Lehmann's bounds on three ¹Σ⁺ levels of FBe¹¹⁺ at R = 0.3 bohr

Two electrons move in the continuum around fixed nuclei: F and Be are a distance R apart, where R = 0.3. In atomic units Ĥ = h₁ + h₂ + 1/r₁₂, with h = −∇²/2 − 9/r_F − 4/r_Be. Energies omit the nuclear repulsion, 36/0.3 = 120. The point group is C∞v, of whose rotations about the z axis only multiples of 45° are used to sort the states. In the sector ¹Σ⁺ (totally symmetric), the levels are E₀ ≤ E₁ ≤ …, with each multiplet counted once. Enclose the lowest few together.

Energy bounds are rounded outwards (lower ones and ρ down, upper ones up), and certified gaps are rounded up. Heights above E₀ and their percentages come from the printed bounds.

The states of h below −7.1 are counted by the eigenvalues above 1 of its Birman–Schwinger kernel. Expanding that in 1300 Sturmians, with a bound on the rest, shows that eigenvalue number 15 is at most 0.891, so there are only 14: 6×σ + 3×π + δ. Gaussian orbitals |i⟩ approximate those, and 4×σ + 3×π + δ more, marked °, allow for correlation. Bounds on their residuals prove h ≥ Σ eᵢ|i⟩⟨i| − 7.1(1 − P), where P projects on all 26. These are the main ones used below, with their radius about the centre of charge, their mean inverse distance from each kind of centre (which shows where they sit) and their e:

orbital | √⟨r²⟩ | ⟨1/r_F⟩ | ⟨1/r_Be⟩ | e
1σ | 0.202 | 8.88 | 3.70 | −54.335
2σ | 0.374 | 3.54 | 5.04 | −25.466
3σ | 0.631 | 2.54 | 1.74 | −16.451
4σ | 0.95 | 1.49 | 1.78 | −10.321
5σ | 0.82 | 1.58 | 1.64 | −9.853
6σ | 1.3 | 1.21 | 0.95 | −7.903
7σ° | 0.80 | 2.52 | 3.79 | −3.567

Without repulsion a configuration has its bare energy, the sum of its e. A state with an electron outside P is only known to lie above −54.335 − 7.1 = −61.435, a ceiling on every bound from these orbitals. Bazley's projection restores part of the repulsion: by Cauchy–Schwarz, 1/r₁₂ is at least the operator that is (Q r₁₂ Q)⁻¹ on a set Q of configurations and 0 elsewhere, so that replacement lowers every level.

Alone in Q, a configuration is lifted by 1/⟨r₁₂⟩, which is less than its true ⟨1/r₁₂⟩, while the others stay at their bare energies. The lowest few are:

sector | configuration | bare | ⟨r₁₂⟩ | bare + 1/⟨r₁₂⟩ | ⟨1/r₁₂⟩
¹Σ⁺ | (1σ)² | −54.335 − 54.335 = −108.670 | 0.2429 | −104.55 | 5.59
¹Σ⁺ | 1σ 2σ | −54.335 − 25.466 = −79.801 | 0.3797 | −77.17 | 3.65
¹Σ⁺ | 1σ 3σ | −54.335 − 16.451 = −70.786 | 0.5867 | −69.08 | 2.39
¹Σ⁺ | 1σ 4σ | −54.335 − 10.321 = −64.656 | 0.9250 | −63.57 | 1.47
¹Σ⁺ | 1σ 5σ | −54.335 − 9.853 = −64.188 | 0.7861 | −62.92 | 1.59
¹Σ⁺ | 1σ 6σ | −54.335 − 7.903 = −62.238 | 1.215 | −61.41 | 1.16
¹Σ⁺ | 1σ 7σ° | −54.335 − 3.567 = −57.902 | 0.7136 | −56.50 | 2.45

That projection supplies a ρ ≤ Eₙ. Take the lowest n Ritz functions ψ of K correlated Gaussians, with upper bounds λ and residuals r = (Ĥ − λ)ψ. If their matrix of (Ĥ − x)(Ĥ − ρ) has k negative eigenvalues, then at least k levels lie between x and ρ, so Eₙ₋ₖ > x. That is Lehmann's bound. Even with half its kinetic energy, h is certified to stay above −97. So with T the electrons' kinetic energy and any s > 0, Ĥ + c ≥ (T + s)/2 for c = 194 + s/2. Dividing the product by Ĥ + c gives a weighted bound, in which (ρ + c)μ takes the place of ‖r‖² when x is near λ, for a certified μ ≥ 2⟨r|(T + s)⁻¹|r⟩. For comparison, "one by one" estimates the gap from applying that to single functions from the top down, each taking as its ρ the better of the result for the level above and Bazley's bound on it.

¹Σ⁺ has 10·11/2 (σ⊗σ) + 6·7/2 (π⊗π) + 2·3/2 (δ⊗δ) = 79 configurations. With Q made from the lowest orbitals:

orbitals | size of Q | E₀ ≥ | E₁ ≥ | E₂ ≥ | E₃ ≥
1 | 1 | −104.554 | −79.801 | −70.786 | −64.656
2 | 3 | −104.445 | −77.084 | −70.786 | −64.656
4 | 4 | −104.425 | −77.080 | −70.786 | −64.656
5 | 7 | −104.328 | −77.074 | −68.997 | −64.656
7 | 16 | −104.305 | −76.965 | −68.989 | −63.517
14 | 28 | −104.272 | −76.958 | −68.908 | −63.513
20 | 52 | −104.182 | −76.713 | −68.888 | −63.362
26 | 79 | −103.650 | −76.481 | −68.598 | −63.293

Take n = 3, ρ = −63.3, s = 50 and c = 219. In brackets is each Ritz value's gap to its weighted lower bound, with both rounded outwards:

K | λ₀ | λ₁ | λ₂ | seconds
12 | −102.929 (2.896) | −75.276 (23.626) | −67.811 (25.117) | 0.3
24 | −103.154 (0.677) | −76.087 (4.566) | −68.382 (5.571) | 0.6
48 | −103.210 (0.115) | −76.238 (0.596) | −68.480 (0.940) | 1.5
96 | −103.220 (0.011) | −76.258 (0.050) | −68.493 (0.101) | 4.2
192 | −103.22154 (0.00089) | −76.2600 (0.0054) | −68.494 (0.012) | 14
384 | −103.22161 (0.00012) | −76.26020 (0.00070) | −68.4947 (0.0012) | 56

At K = 384, the certified gaps compare with the estimates from the matrix's diagonal alone:

level | ‖r‖²/(ρ − λ) | unweighted gap | μ(ρ + c)/(ρ − λ) | weighted gap | one by one
E₀ | 43.2/39.92161 ≈ 1.1 | 1.2 | 2.74×10⁻⁵·155.7/39.92161 ≈ 0.00011 | 0.00012 | 0.00015
E₁ | 30.6/12.96020 ≈ 2.4 | 2.4 | 5.77×10⁻⁵·155.7/12.96020 ≈ 0.00069 | 0.00070 | 0.0011
E₂ | 36.4/5.1947 ≈ 7.0 | 7.0 | 3.65×10⁻⁵·155.7/5.1947 ≈ 0.0011 | 0.0012 | 0.0011

level | leading configurations (uncertified) | best enclosure | height above E₀
E₀ | (1σ)² over 99% | [−103.22173, −103.22161] | —
E₁ | 1σ 2σ 99% | [−76.26090, −76.26020] | [26.96071, 26.96153] (±0.0015%)
E₂ | 1σ 3σ 99% | [−68.4959, −68.4947] | [34.72571, 34.72703] (±0.0019%)